The mixture A₄B₃C in a one-dimensional trap, with contact forces

Four bosons A of mass 3, three bosons B of mass 4 and one particle C of mass 1 move in ℝ, each with p²/2m + ½mx² (ħ = ω = 1). A pair at distance r has V = 0 for AA, V = −0.25δ(r) for AB, V = −0.25δ(r) for AC, V = 0 for BB and V = −0.5δ(r) for BC. E is the ground-state energy.

Bounds, including those on the pairs' levels, are rounded outwards (lower ones down, upper ones up); a tiny safety margin can shift even round values. The gap and percentages come from the printed numbers.

The total mass is 12 + 12 + 1 = 25. Post's identity makes H − 1/2 a sum of pair terms ½wp² + ½kr² + V, with k = mm′/25 and w = (m + m′)²/(25mm′). For gδ(r) the lowest level is η√(wk), where 2Γ(¾ − η/2)/Γ(¼ − η/2) = −γ and γ = g/(w³k)^¼.
pair | number | k | w | √(wk) | γ | η | level ≥
AA | 6 | 9/25 | 4/25 | 0.2400 | 0 | 0.5000 | 0.1199
AB | 12 | 12/25 | 49/300 | 0.2800 | −1.169 | −0.5526 | −0.1548
AC | 4 | 3/25 | 16/75 | 0.1600 | −1.35316 | −0.8082 | −0.1294
BB | 3 | 16/25 | 4/25 | 0.3200 | 0 | 0.5000 | 0.1599
BC | 3 | 4/25 | 1/4 | 0.2000 | −2.23607 | −2.4527 | −0.4906
So E ≥ 0.5 + 6 × 0.1199 − 12 × 0.1548 − 4 × 0.1294 + 3 × 0.1599 − 3 × 0.4906 = −2.1479.

The internal kinetic energy of A₄ and B₃ can be reshared, since any normalized mix of pᵢ − P/N, pⱼ − P′/N′ and two species' relative momentum is conjugate to r, with P and P′ their total momenta. A share s from N bosons of total mass M gives like pairs w = 4s/M, and n unlike pairs √w = Σ√(s(N − 1)²/Mn) + √((M + M′)²/25MM′n). A gives 0.11 (was 12/25) to AA, 0.78 (was 12/25) to AB and 0.11 (was 1/25) to AC; B gives 0.63 (was 12/25) to AB, 0.09 (was 12/25) to BB and 0.28 (was 1/25) to BC (40 ms to optimize).
pair | w, rounded down | √(wk) | γ | η | level ≥
AA | 0.11 × 1/3 ≥ 0.036666 | 0.1149 | 0 | 0.5000 | 0.0574
AB | [√(0.78 × 1/16) + √(0.63 × 1/36) + √(1/75)]² ≥ 0.21954 | 0.3246 | −0.9365 | −0.2692 | −0.0874
AC | [√(0.11 × 3/16) + √(169/1200)]² ≥ 0.26924 | 0.1797 | −1.1364 | −0.5103 | −0.0918
BB | 0.09 × 1/3 ≥ 0.030000 | 0.13856 | 0 | 0.50000 | 0.0692
BC | [√(0.28 × 1/9) + √(169/900)]² ≥ 0.37175 | 0.2439 | −1.66055 | −1.3000 | −0.3171
Now E ≥ 0.5 + 6 × 0.0574 − 12 × 0.0874 − 4 × 0.0918 + 3 × 0.0692 − 3 × 0.3171 = −1.3153.

From above take exp(−½Σar²), with a = 0.43 for AA, 0.99 for AB, 0.33 for AC, 0.8 for BB and 0.61 for BC. A pair has ⟨r²⟩ = (1/2)R and ⟨δ⟩ = 1/√(πR), where R is its resistance in a network of conductances a. Modes within A have stiffness 4 × 0.43 + 3 × 0.99 + 1 × 0.33 = 5.02 and within B have stiffness 4 × 0.99 + 3 × 0.8 + 1 × 0.61 = 6.97. Energies are rounded up.
pair | R | (1/4)a(1/m + 1/m′) | (1/4)kR | ⟨V⟩ | all such pairs
AA | 2/5.02 ≈ 0.3984 | 0.0717 | 0.0359 | 0 | 0.6456
AB | (3/4)/5.02 + (2/3)/6.97 + 1/12.65 ≈ 0.3241 | 0.1444 | 0.0389 | −0.2477 | −0.7728
AC | (3/4)/5.02 + 1/2.906 ≈ 0.4935 | 0.1100 | 0.0149 | −0.2007 | −0.3032
BB | 2/6.97 ≈ 0.2869 | 0.1000 | 0.0460 | 0 | 0.4380
BC | (2/3)/6.97 + 1/3.018 ≈ 0.42699 | 0.1907 | 0.0171 | −0.4317 | −0.6717
With the centre of mass, E ≤ −0.1641.

So −1.3153 ≤ E ≤ −0.1641. The gap 1.1512 is 23% of the trial state's Σ|⟨V⟩| = 5.07, and resharing closed 42% of Post's. Gaussians of the unrounded widths overshoot the reshared levels by totals of 0.0091 for AA, 0.5752 for AB, 0.1695 for AC, 0.0088 for BB and 0.3605 for BC, leaving 0.0281 for the trial state's extra kinetic energy and rounding.

Changing only AB gives:
V for AB | A's share to AB | Post | reshared | upper
0.25δ(r) | 0.43 | 2.850 | 3.413 | 4.584
−0.125δ(r) | 0.6 | −0.011 | 0.537 | 1.226
−0.5δ(r) | 0.933 | −9.329 | −6.348 | −3.605